Grand potential of free fermions on the king's-move lattice with two types of bond at T = 1

The infinite king's-move lattice has a site at each integer (r₁,r₂). Sites that differ by (1,0), (0,1) or (1,−1) share a bond of type 1, and those that differ by (1,1) share a bond of type 2. Spinless fermions hop with the one-particle matrix h, whose elements are −2 on type 1 and −1 on type 2, with site energies 1 measured from the chemical potential. With Boltzmann's constant 1, bound W = 1/2 − T ln 2 − Ω, where Ω is the grand potential per site.

Bounds are rounded outwards (lower ones down, upper ones up), and the gaps between them come from the printed numbers.

Over h's eigenvalues ε, Ω = ⟨ε⟩/2 − T⟨ln 2cosh(ε/2T)⟩. So W is the mean of g(x) = ln cosh((1/2)√x) over the spectrum of x = h². As a sum of T ln(1 + x/ν²) over Matsubara frequencies ν, g has derivatives of alternating sign. The largest absolute row sum of h is 15, so x ≤ 225.

Summing the squares in a row of hᵏ gives the diagonal of h²ᵏ.
h²: 6×2² + 3×1² = 27; h⁴: 27² + 12×8² + 2×6² + 8×4² + 2×1² = 1699; h⁶: 2×138² + 4×126² + 2×102² + 65² + 8×48² + 4×42² + 6×36² + 4×32² + 4×24² + 2×21² + 4×18² + 2×8² + 4×6² + 2×1² = 168741.

For k = 0, 1, …, the moments mₖ = ⟨xᵏ⟩ begin 1, 27, 1699, 168741, 20711475, 2791601377, 394620042829, 57421840506603. The means of (225 − x)xᵏ begin 198, 4376, 213534, 17255250, 1868480498, 233490266996.

A Gauss, Radau or Lobatto rule replaces the spectrum by a few weighted nodes with the same moments up to order K, fixing none, one or both ends of x's range as nodes. The others are the roots of a polynomial that is orthogonal under the weight which vanishes at those ends. The rule integrates a Hermite interpolant of g, whose remainder has one sign, so rules with a node at 0 give lower bounds and the others upper bounds.
K = 1: Lobatto gives (22/25) g(0) + (3/25) g(225), so W ≥ 0.816.
   Gauss gives g(27), so W ≤ 1.911.
K = 2: Radau gives (970/1699) g(0) + (729/1699) g(1699/27), so W ≥ 1.404.
   Radau gives 0.975855 g(2188/99) + 0.024145 g(225) ≈ 1.6262 + 0.1644, so W ≤ 1.791.
K = 3: Lobatto gives 0.48143 g(0) + 0.50895 g(48.80) + 0.0096225 g(225) ≈ 0 + 1.425 + 0.065, so W ≥ 1.490.
   Gauss, from the roots of 485x² − 61434x + 834703, gives 0.87962 g(15.478) + 0.12038 g(111.19) ≈ 1.138 + 0.551, so W ≤ 1.689.
K = 4: Radau, from the roots of x² − 163.243x + 4022.55, gives 0.3267 g(0) + 0.60878 g(30.245) + 0.064568 g(133.0) ≈ 0 + 1.2545 + 0.3276, so W ≥ 1.582.
   Radau, from the roots of x² − 107.31x + 1293.2, gives 0.84033 g(13.835) + 0.15626 g(93.48) + 0.0034146 g(225) ≈ 1.0005 + 0.6471 + 0.0232, so W ≤ 1.671.

Gaps are relative to the last row's midpoint, W ≈ 1.62, and some odd K are skipped.
K | W ≥ | W ≤ | gap/W
5 | 1.593 | 1.642 | 3.0%
6 | 1.609 | 1.636 | 1.7%
7 | 1.613 | 1.628 | 0.93%
8 | 1.6183 | 1.6260 | 0.48%
10 | 1.6206 | 1.6232 | 0.16%
12 | 1.62134 | 1.62215 | 0.050%
14 | 1.62157 | 1.62185 | 0.017%
16 | 1.621648 | 1.621741 | 0.0057%
18 | 1.621674 | 1.621707 | 0.0020%
20 | 1.621684 | 1.621696 | 0.00074%
These rules and 20 exact moments took 0.2 s. The high-temperature series begins 27/8 − 1699/192 + 18749/320 − 7824335/14336 ≈ −492.7, with growing terms. Over a range of T, K = 8 gives:
T | W ≥ | W ≤
4 | 0.742570 | 0.742572
2 | 1.19393 | 1.19414
1 | 1.6183 | 1.6260
1/2 | 1.891 | 1.930
1/4 | 2.033 | 2.101

Now reverse the hopping's sign on the (1,0) bonds.
h²: 6×2² + 3×1² = 27; h⁴: 27² + 4×16² + 2×12² + 2×10² + 8×8² + 6×4² + 2×1² = 2851; h⁶: 223² + 4×198² + 2×186² + 2×150² + 8×96² + 4×66² + 2×60² + 4×36² + 4×32² + 2×27² + 4×24² + 4×18² + 2×8² + 4×6² + 2×1² = 433701.
The moments become 1, 27, 2851, 433701, 74272563, 13501434337, …, first differing at m₂. With the same K for both models, it takes K = 4 to prove that this raises Ω, by W ≤ 1.451 against the old bound, W ≥ 1.582.